Model of an ion on its second red and first blue sidebands with a Stark term: bounds on ⟨σz⟩

A doublet (σz = ±1, σ₊ = σ₋† = |↑⟩⟨↓|) couples to an untruncated oscillator a. In units of a's quantum,
H = a†a + 0.1σz − 0.5σz a†a + 0.1(a²σ₊ + a†²σ₋) + (a†σ₊ + aσ₋).
Enclose ⟨σz⟩ in the lowest of the states that H connects to |1,↓⟩ (one quantum).

Bounds are rounded outwards (lower ones down, upper ones up), and pivots are rounded down. Widths come from the printed numbers.

a²σ₊ annihilates |1,↓⟩, and a†σ₊ and a†²σ₋ alternately generate |1,↓⟩, |2,↑⟩, |4,↓⟩, |5,↑⟩, |7,↓⟩, …. In this chain d(n) = ⟨n|H|n⟩ and β(n) = ⟨n−1|H|n⟩², counting sites from 0.
|3j+1,↓⟩: d(2j) = (3j+1) − 0.1 + 0.5(3j+1) = 4.5j + 1.4, β(2j) = 0.01(3j+1)(3j).
|3j+2,↑⟩: d(2j+1) = (3j+2) + 0.1 − 0.5(3j+2) = 1.5j + 1.1, β(2j+1) = 3j+2.
Thus d = 1.4, 1.1, 5.9, 2.6, 10.4, 4.1, 14.9, 5.6, … and β = 0, 2, 0.12, 5, 0.42, 8, 0.9, 11, ….

The lowest state is a trial state for H + εσz, whose lowest level therefore obeys E(ε) ≤ E(0) + ε⟨σz⟩. So E(0) is needed from above, and E(±ε) from below. The state ψ = (89, −100, 8, −7) has Σψ² = 18034 and Σdψ² = 11089.4 + 11000 + 377.6 + 127.4 = 22594.4, and the links subtract 2(8900√2 + 800√0.12 + 56√5) ≥ 25977.6, so ⟨H⟩ ≤ (22594.4 − 25977.6)/18034 ≤ −0.1876. Its own value of σz, (−7921 + 10000 − 64 + 49)/18034 ≈ 0.114, is no bound.

For ε = 0.05, d(2j) = 4.5j + 1.35 and d(2j+1) = 1.5j + 1.15. For any weight q > 0, a link can lower the energy by at most qψ(n)² + (β/q)ψ(n−1)², by a completed square. So H ≥ diag R, with R(n) = d(n) − q(n) − β(n+1)/q(n+1) and q(0) = 0. The weights q(2j) = 0.4(3j+1) and q(2j+1) = 0.4(3j+2) give, for n ≥ 1,
R(2j) = 4.5j + 1.35 − 0.4(3j+1) − 2.5 = 3.3j − 1.55,
R(2j+1) = 1.5j + 1.15 − 0.4(3j+2) − 0.025(3j+3) = 0.225j + 0.275.
Beyond site 4, R(n) ≥ R(5) = 0.725 ≥ x = −0.1831, so there the pivots of H − x, eliminated inwards by p(n) = d(n) − x − β(n+1)/p(n+1), are at least q(n). From q(5) = 3.2, rounding down:
p(4): 10.5331 − 8/3.2 → 8.0331
p(3): 2.8331 − 0.42/8.0331 → 2.7808
p(2): 6.0331 − 5/2.7808 → 4.235
p(1): 1.3331 − 0.12/4.235 → 1.3047
p(0): 1.5331 − 2/1.3047 → 0.0001
All are positive, so E(0.05) ≥ −0.1831.

For ε = −0.05, d(2j) = 4.5j + 1.45 and d(2j+1) = 1.5j + 1.05. The same q gives R(2j) = 3.3j − 1.45 and R(2j+1) = 0.225j + 0.175. Beyond site 4, R(n) ≥ R(5) = 0.625 ≥ x = −0.1944, and from q(5) = 3.2:
p(4): 10.6444 − 8/3.2 → 8.1444
p(3): 2.7444 − 0.42/8.1444 → 2.6928
p(2): 6.1444 − 5/2.6928 → 4.2875
p(1): 1.2444 − 0.12/4.2875 → 1.2164
p(0): 1.6444 − 2/1.2164 → 0.0002
So E(−0.05) ≥ −0.1944.

Hence ⟨σz⟩ ≥ (−0.1831 + 0.1876)/0.05 = 0.09 and ⟨σz⟩ ≤ (−0.1876 + 0.1944)/0.05 = 0.136. With more digits in the energies:
last site kept | ε | lower | upper | width/range of σz
2 | ±0.1 | 0.00 | 0.23 | 0.12
2 | ±0.01 | −0.66 | 0.88 | 0.77
2 | ±0.001 | −7.6 | 7.8 | 7.7
4 | ±0.1 | 0.078 | 0.148 | 0.035
4 | ±0.01 | 0.106 | 0.120 | 0.0070
4 | ±0.001 | 0.083 | 0.144 | 0.031
8 | ±0.1 | 0.078 | 0.148 | 0.035
8 | ±0.01 | 0.1098 | 0.1168 | 0.0035
8 | ±0.001 | 0.11296 | 0.11366 | 3.5e-4

The curvature −E″(0) ≈ 0.69 adds about 0.69|ε| to the width at small ε, while errors in the energies are divided by |ε|. From the row with last site 8 and ε = ±0.001, 0.11296 ≤ ⟨σz⟩ ≤ 0.11366.